Ising three-leg ladder, with J₁, J₂, J₃, J₄, J₅ and h

Each cell of an infinite three-leg ladder has spins a, b and c, each ±1. A prime marks a spin of the previous cell. The energy is the sum over cells of w = J₁(ab + bc) + J₂(aa′ + cc′) + J₃bb′ + J₄(ab′ + bc′) + J₅ac − h(a + b + c). Bound the least energy per cell, E₀, over all sequences, for (J₁, J₂, J₃, J₄, J₅, h) = (−1, 1, 1, 1, 2, 1), (3, 2, 3, 1, 2, 10) and (−6, 6, 4, −5, 1, 2).

A sequence is a walk v → v′ on 8 states, the last cell, and w(x) is the cost of appending x. For any function u, u(v′) − u(v) telescopes, so E₀ ≥ min [w + u(v′) − u(v)] over all steps. Any cycle's mean cost is an upper bound, and the best u reaches the minimum mean cycle.

For (−1, 1, 1, 1, 2, 1), no step is cheaper than appending +++ to −−−, so E₀ ≥ −2 − 2 − 1 − 2 + 2 − 3 = −8. Let fₖ(v) = min [w + fₖ₋₁(v′)], with f₀ = 0, be the least cost of k steps from v.

v | w(+++) | w(++−) | w(+−+) | w(+−−) | w(−++) | w(−+−) | w(−−+) | w(−−−) | f₁ | f₂ | f₃ | f₄
+++ | 2 | 0 | 4 | −2 | −2 | 4 | −4 | −2 | −4 | −10 | −16 | −20
++− | −2 | 0 | 4 | 2 | −6 | 4 | −4 | 2 | −6 | −10 | −16 | −20
+−+ | −2 | −4 | 4 | −2 | −2 | 4 | 0 | 2 | −4 | −10 | −14 | −20
+−− | −6 | −4 | 4 | 2 | −6 | 4 | 0 | 6 | −6 | −10 | −16 | −22
−++ | 0 | −2 | 2 | −4 | 0 | 6 | −2 | 0 | −4 | −10 | −14 | −20
−+− | −4 | −2 | 2 | 0 | −4 | 6 | −2 | 4 | −4 | −8 | −14 | −20
−−+ | −4 | −6 | 2 | −4 | 0 | 6 | 2 | 4 | −6 | −12 | −16 | −22
−−− | −8 | −6 | 2 | 0 | −4 | 6 | 2 | 8 | −8 | −12 | −18 | −24

Cutting the walk into free pieces of k steps gives E₀ ≥ min fₖ/k = −8, −6, −6, −6. Karp's algorithm finds the cycle (+++ −−+ ++− −++ +−−), which gives E₀ ≤ −26/5, leaving gaps of 21%, 6.1%, 6.1%, 6.1%. Gaps are relative to the full range of the energy per cell, from the minimum to the maximum mean cycle, 66/5. Take u = min [fₖ + (26/5)k] over k = 0 to 4. Then no excess Δ = w + u(v′) − u(v) + 26/5 is negative:

v | u | Δ(+++) | Δ(++−) | Δ(+−+) | Δ(+−−) | Δ(−++) | Δ(−+−) | Δ(−−+) | Δ(−−−)
+++ | −2/5 | 36/5 | 24/5 | 48/5 | 12/5 | 18/5 | 48/5 | 0 | 2/5
++− | −4/5 | 18/5 | 26/5 | 10 | 34/5 | 0 | 10 | 2/5 | 24/5
+−+ | 0 | 14/5 | 2/5 | 46/5 | 2 | 16/5 | 46/5 | 18/5 | 4
+−− | −6/5 | 0 | 8/5 | 52/5 | 36/5 | 2/5 | 52/5 | 24/5 | 46/5
−++ | 0 | 24/5 | 12/5 | 36/5 | 0 | 26/5 | 56/5 | 8/5 | 2
−+− | 0 | 4/5 | 12/5 | 36/5 | 4 | 6/5 | 56/5 | 8/5 | 6
−−+ | −8/5 | 12/5 | 0 | 44/5 | 8/5 | 34/5 | 64/5 | 36/5 | 38/5
−−− | −16/5 | 0 | 8/5 | 52/5 | 36/5 | 22/5 | 72/5 | 44/5 | 66/5

Δ vanishes along +−− → +++ → −−+ → ++− → −++ → +−−, which repeats (+++ −−+ ++− −++ +−−), so E₀ = (2J₁ − 6J₂ − 3J₃ − 6J₄ − 3J₅ − 3h)/5 = −26/5. No other cycle ties. A cheapest fault, …(+++ −−+ ++− −++ +−−) −++ +−− (+++ −−+ ++− −++ +−−)…, pays 2/5 on +−− → −++. Now vary J₂ alone. As E₀ is concave, certificates at the crossings and limits (not shown) prove the whole table.

a ground state | E₀ | range
(++− +−−) | 2J₂ − 3 | J₂ ≤ −5/8
(+++ +−− ++− −++ −−+) | (2J₂ − 20)/5 | −5/8 ≤ J₂ ≤ 0
(+++ −−+ ++− −++ +−−) | (−20 − 6J₂)/5 | 0 ≤ J₂ ≤ 5/4
(+++ −−−) | −3 − 2J₂ | J₂ ≥ 5/4

For (3, 2, 3, 1, 2, 10), no step is cheaper than appending +++ to −−−, so E₀ ≥ 6 − 4 − 3 − 2 + 2 − 30 = −31.

v | w(+++) | w(++−) | w(+−+) | w(+−−) | w(−++) | w(−+−) | w(−−+) | w(−−−) | f₁ | f₂ | f₃ | f₄
+++ | −13 | −7 | −13 | 5 | −9 | 5 | 3 | 29 | −13 | −34 | −47 | −68
++− | −19 | −5 | −15 | 11 | −15 | 7 | 1 | 35 | −19 | −36 | −53 | −70
+−+ | −21 | −15 | −9 | 9 | −13 | 1 | 11 | 37 | −21 | −34 | −55 | −68
+−− | −27 | −13 | −11 | 15 | −19 | 3 | 9 | 43 | −27 | −40 | −61 | −74
−++ | −17 | −11 | −17 | 1 | −5 | 9 | 7 | 33 | −17 | −38 | −51 | −72
−+− | −23 | −9 | −19 | 7 | −11 | 11 | 5 | 39 | −23 | −40 | −57 | −74
−−+ | −25 | −19 | −13 | 5 | −9 | 5 | 15 | 41 | −25 | −38 | −59 | −72
−−− | −31 | −17 | −15 | 11 | −15 | 7 | 13 | 47 | −31 | −44 | −65 | −78

So E₀ ≥ min fₖ/k = −31, −22, −65/3, −39/2. Karp's algorithm finds the cycle (+++ +−+), which gives E₀ ≤ −17, leaving gaps of 22%, 7.8%, 7.3%, 3.9%. Gaps are relative to the full range, 64. Take u = min [fₖ + 17k] over k = 0 to 4. Then no excess Δ = w + u(v′) − u(v) + 17 is negative:

v | u | Δ(+++) | Δ(++−) | Δ(+−+) | Δ(+−−) | Δ(−++) | Δ(−+−) | Δ(−−+) | Δ(−−−)
+++ | 0 | 4 | 8 | 0 | 12 | 4 | 16 | 12 | 32
++− | −2 | 0 | 12 | 0 | 20 | 0 | 20 | 12 | 40
+−+ | −4 | 0 | 4 | 8 | 20 | 4 | 16 | 24 | 44
+−− | −10 | 0 | 12 | 12 | 32 | 4 | 24 | 28 | 56
−++ | −4 | 4 | 8 | 0 | 12 | 12 | 24 | 20 | 40
−+− | −6 | 0 | 12 | 0 | 20 | 8 | 28 | 20 | 48
−−+ | −8 | 0 | 4 | 8 | 20 | 12 | 24 | 32 | 52
−−− | −14 | 0 | 12 | 12 | 32 | 12 | 32 | 36 | 64

Δ vanishes along +−+ → +++ → +−+, which repeats (+++ +−+), so E₀ = 2J₂ − J₃ + J₅ − 2h = −17. No other cycle ties. A cheapest fault, …(+++ +−+) ++− +−+ (+++ +−+)…, pays 4 on +−+ → ++−. Now vary J₄ alone.

a ground state | E₀ | range
(+++) | 2J₄ − 15 | J₄ ≤ −1
(+++ +−+) | −17 | −1 ≤ J₄ ≤ 3
(++− −++ +−+) | (−45 − 2J₄)/3 | 3 ≤ J₄ ≤ 6
(+−+) | −7 − 2J₄ | J₄ ≥ 6

For (−6, 6, 4, −5, 1, 2), no step is cheaper than appending +++ to −+−, so E₀ ≥ −12 − 12 + 4 + 1 − 6 = −25.

v | w(+++) | w(++−) | w(+−+) | w(+−−) | w(−++) | w(−+−) | w(−−+) | w(−−−) | f₁ | f₂ | f₃ | f₄
+++ | −11 | −9 | 19 | −3 | 1 | 7 | 7 | −11 | −11 | −34 | −45 | −68
++− | −13 | 13 | −3 | −1 | −1 | 29 | −15 | −9 | −15 | −36 | −49 | −70
+−+ | −9 | −7 | 37 | 15 | −17 | −11 | 5 | −13 | −17 | −40 | −53 | −74
+−− | −11 | 15 | 15 | 17 | −19 | 11 | −17 | −11 | −19 | −42 | −55 | −76
−++ | −23 | −21 | 7 | −15 | 13 | 19 | 19 | 1 | −23 | −36 | −57 | −70
−+− | −25 | 1 | −15 | −13 | 11 | 41 | −3 | 3 | −25 | −36 | −59 | −70
−−+ | −21 | −19 | 25 | 3 | −5 | 1 | 17 | −1 | −21 | −34 | −55 | −68
−−− | −23 | 3 | 3 | 5 | −7 | 23 | −5 | 1 | −23 | −34 | −57 | −68

So E₀ ≥ min fₖ/k = −25, −21, −59/3, −19. Karp's algorithm finds the cycle (+++ −−−), which gives E₀ ≤ −17, leaving gaps of 14%, 6.9%, 4.6%, 3.4%. Gaps are relative to the full range, 58. Take u = min [fₖ + 17k] over k = 0 to 4. Then no excess Δ = w + u(v′) − u(v) + 17 is negative:

v | u | Δ(+++) | Δ(++−) | Δ(+−+) | Δ(+−−) | Δ(−++) | Δ(−+−) | Δ(−−+) | Δ(−−−)
+++ | 0 | 6 | 6 | 30 | 6 | 12 | 16 | 20 | 0
++− | −2 | 6 | 30 | 10 | 10 | 12 | 40 | 0 | 4
+−+ | −6 | 14 | 14 | 54 | 30 | 0 | 4 | 24 | 4
+−− | −8 | 14 | 38 | 34 | 34 | 0 | 28 | 4 | 8
−++ | −6 | 0 | 0 | 24 | 0 | 30 | 34 | 38 | 18
−+− | −8 | 0 | 24 | 4 | 4 | 30 | 58 | 18 | 22
−−+ | −4 | 0 | 0 | 40 | 16 | 10 | 14 | 34 | 14
−−− | −6 | 0 | 24 | 20 | 20 | 10 | 38 | 14 | 18

Δ vanishes along −−− → +++ → −−−, which repeats (+++ −−−), so E₀ = 2J₁ − 2J₂ − J₃ − 2J₄ + J₅ = −17. The only other such cycles, (++− −−+) and (+−− −++), share no state with it or each other, so there is no residual entropy. Now vary J₄ alone.

a ground state | E₀ | range
(++− +−+ −++) | (6J₄ − 11)/3 | J₄ ≤ −20/3
(++− −−+) | −17 | −20/3 ≤ J₄ ≤ −5
(+++ −−−) | −27 − 2J₄ | J₄ ≥ −5